NH⁷⁺ at a bond length of 1: finding a lower bound with a short, complete proof

An electron moves around two fixed nuclei on the z axis: A, of charge 7, at z = −0.5, and B, of charge 1, at z = 0.5. Its distances are a from A and b from B. E is the ground-state energy. In atomic units, without the constant Coulomb energy between A and B,
  H = −∇²/2 + V, with V = −7/a − 1/b.
A large variational calculation gives E ≈ −25.5010 (computed), and the continuum starts at 0. The task is to prove a lower bound without a basis set, and to find an upper bound.

The configurations are |a − b| ≤ 1 ≤ a + b. Let c = (a² + b² − 1)/(2ab), the cosine of the angle between the directions to A and B. The lowest state is unique and has no nodes, so it is a function of a and b. With Δ = ∇²,
  |∇a|² = 1, |∇b|² = 1, ∇a·∇b = c, Δa = 2/a, Δb = 2/b.

The local energy of φ = exp(−S) is
  W = Hφ/φ = V + ΔS/2 − |∇S|²/2.
For any state ψ of this form, integration by parts gives ⟨ψ|H − W|ψ⟩ = ∫|∇ψ − ψ∇φ/φ|²/2 ≥ 0, so E ≥ inf W (Barta's inequality). Here S must be finite inside the region. It may have cusps, but no kink across a surface, which would add a delta function to W. To be checked by hand, the proof must be short, so allow at most 30 terms in the numerator of W minus a constant, as one fraction in a and b. Limits are for ε → 0⁺. Proved bounds are rounded outwards, the window comes from the printed bounds, and its percentage is rounded up.

A beam search adds simple terms to S one at a time, within that limit, with constants sized from the variational calculation. At each step it keeps up to three forms of S, judged by their gap to the computed E and the length of the numerator, and in all it tries about 80. The steps below retrace the start of the winning form, and show in hindsight that all but the last fall short of the final bound. Each new term is compared with others that are picked afterwards, from those that do clearly worse, or from the best few of those that are too long for the search.

Start with S = αa + βb, for which
  W = (α − 7)/a + (β − 1)/b − α²/2 − β²/2 − αβc.
A search over simple configurations finds a few that bound inf W from above.
  At a = ε, b = 1 + ε (at A), εW tends to C₁ = α − 7, which must not be negative.
  At a = 1 + ε, b = ε (at B), εW tends to C₂ = β − 1, which must not be negative.
  At a = 1/ε, b = 1/ε + 1 (far away, on the axis, on the side of A), W tends to W₁ = −α²/2 − αβ − β²/2.
So inf W ≤ W₁ + 7C₁ + 7C₂ = −α²/2 − αβ − β²/2 + 7α + 7β − 56 = −63/2 − (α + β − 7)²/2. Whatever the coefficients, that is at most −31.5.

Some candidates for a term γf, with all the coefficients optimized (computed):
  f | terms in the numerator | best γ | inf W
  ln(2 − a + b) | 15 | 1.5 | −25.6
  ab/(0.5 + ab) | 32 | 0.73 | −27.3
  a/(1 + b) | 21 | −1.4 | −28.5
  ab/(a + b) | 20 | 1.2 | −26.3
  b/(0.5 + a) | 21 | −0.73 | −29.1
  a/(a + b) | 25 | no gain (meaning under about 1% of what is left to gain)
Another candidate within the limit, ln(1 + (a − b)²), does better at this step. But the winning form has f = ln(2 − a + b), for which Δf = −2/(a(2 − a + b)) + 2/(b(2 − a + b)) + 2(c − 1)/(2 − a + b)², so that S = αa + βb + γ ln(2 − a + b).
The winning form has one more term, ln(1.5 + a − b), which raises inf W to about −25.577 (computed). But no short proof is found beyond this step, so stop here.
This step's optimum has α ≈ 7.51, β ≈ −0.464 and γ ≈ 1.47. To leave room to round the coefficients, aim for E ≥ −25.66. No short proof of that is found, nor of E ≥ −25.7, so settle for E ≥ −25.8. The best bound proved along the way is E ≥ −25.7, with S = 113a/15 − 7b/15 + 3 ln(2 − a + b)/2, but its proof is not short enough to check by hand.

Round the coefficients to fractions one at a time, optimizing the rest again. Repeat with larger denominators, and keep the shortest proof found. With S = 113a/15 − b/2 + 3 ln(2 − a + b)/2,
  ∂S/∂a = 113/15 − 3/(2(2 − a + b)) = (407 − 226a + 226b)/(30(2 − a + b))
  ∂S/∂b = 3/(2(2 − a + b)) − 1/2 = (1 + a − b)/(2(2 − a + b))
  ΔS = 226/(15a) − 1/b − 3/(a(2 − a + b)) + 3/(b(2 − a + b)) + 3(c − 1)/(2 − a + b)²
Multiply W + 25.8 by D = 1800ab(2 − a + b)², which is positive, one part at a time:
  D(V + 25.8) = −7200a − 50400b + 7200a² + 228960ab − 50400b² − 1800a³ − 194760a²b + 209160ab² − 12600b³ + 46440a³b − 92880a²b² + 46440ab³
  DΔS/2 = −1350 + 1800a + 48840b + 2250a² − 55140ab + 52890b² − 900a³ + 15360a²b − 28020ab² + 13560b³
  D|∇S|²/2 = ab(407 − 226a + 226b)² + 15(1 + a − b)(407 − 226a + 226b)(−1 + a² + b²) + 225ab(1 + a − b)²
    = −6105 − 2715a + 2715b + 9495a² + 159094ab + 9495b² + 2715a³ − 186229a²b + 186229ab² − 2715b³ − 3390a⁴ + 58081a³b − 109382a²b² + 58081ab³ − 3390b⁴
  N = D(W + 25.8) = 4755 − 2685a − 4275b − 45a² + 14726ab − 7005b² − 5415a³ + 6829a²b − 5089ab² + 3675b³ + 3390a⁴ − 11641a³b + 16502a²b² − 11641ab³ + 3390b⁴
Put a = 1 − v + w and b = v + w, with 0 ≤ v ≤ 1 and w ≥ 0. Then
  N = 11099v + 179w + 14997v² + 716vw + 1919w² − 72120v³ + 716v²w + 7676vw² + 46564v⁴ + 7676v²w²
    = 520v(4 − 5v²)² + v(1 − v)³(197 + 15584v) + 2580v(1 − v²)² + 2v + 179w + 4v² + 716vw + 1919w² + v³ + 716v²w + 7676vw² + 9v⁴ + 7676v²w² + 4v⁵
In the final forms, every term is a product of squares and of factors that are nonnegative in the allowed ranges, so W ≥ −25.8 everywhere, and E ≥ −25.8.

For an upper bound, try ψ = P exp(−S), with S = α(a + b) and P a polynomial. With the parameters optimized (computed), a constant polynomial gives −11.631. Add up to three more terms, one at a time, for as long as each closes at least 5% of the gap to the computed E and leaves the working short.
For the first of them, 13 candidates are tried. The best, and a few of those that do clearly worse, would give:
  a²: −13.941
  b²: −20.350
  (a − b)⁴: −12.560
  b⁴: −23.868
  (a − b)²: −12.706
Keep b⁴.
The other 12 are tried for the next term, and are listed in the same way:
  b²: −24.451
  b³: −24.689
  (a − b)²: −23.979
Keep b³.
The other 11 are tried for the next term, and are listed in the same way:
  (a + b)²: −24.719
  b: −24.914
  ab: −24.695
  b²: −25.039
Keep b².

Take S = 19(a + b)/3 and P = 1 − 101b⁴ + 119b³ − 41b². By the variational principle E ≤ ⟨WP² + |∇P|²/2⟩/⟨P²⟩, where ⟨X⟩ is the mean of X with weight exp(−2S). Here
  W = V + ΔS/2 − |∇S|²/2 = −2/(3a) + 16/(3b) − 361(1 + c)/9
  P² = 1 − 82b² + 238b³ + 1479b⁴ − 9758b⁵ + 22443b⁶ − 24038b⁷ + 10201b⁸
  |∇P|²/2 = b²(82 − 357b + 404b²)²/2
Put a = 0.5(λ + μ) and b = 0.5(λ − μ). The volume element is proportional to λ² − μ², with μ from −1 to 1 and λ from 1 to ∞. Every integrand is then a polynomial times exp(−kλ), and the integrals Aₙ of λⁿ exp(−kλ) obey Aₙ = A₀ + nAₙ₋₁/k.
With the exact means, ⟨P²⟩ ≈ 49.2900 and ⟨WP² + |∇P|²/2⟩ ≈ −1232.70, which proves E ≤ −25.009.

Together, −25.8 ≤ E ≤ −25.009, a window of 0.791. The continuum starts at 0, so the state is bound, and the window is at most 3.2% of its binding energy.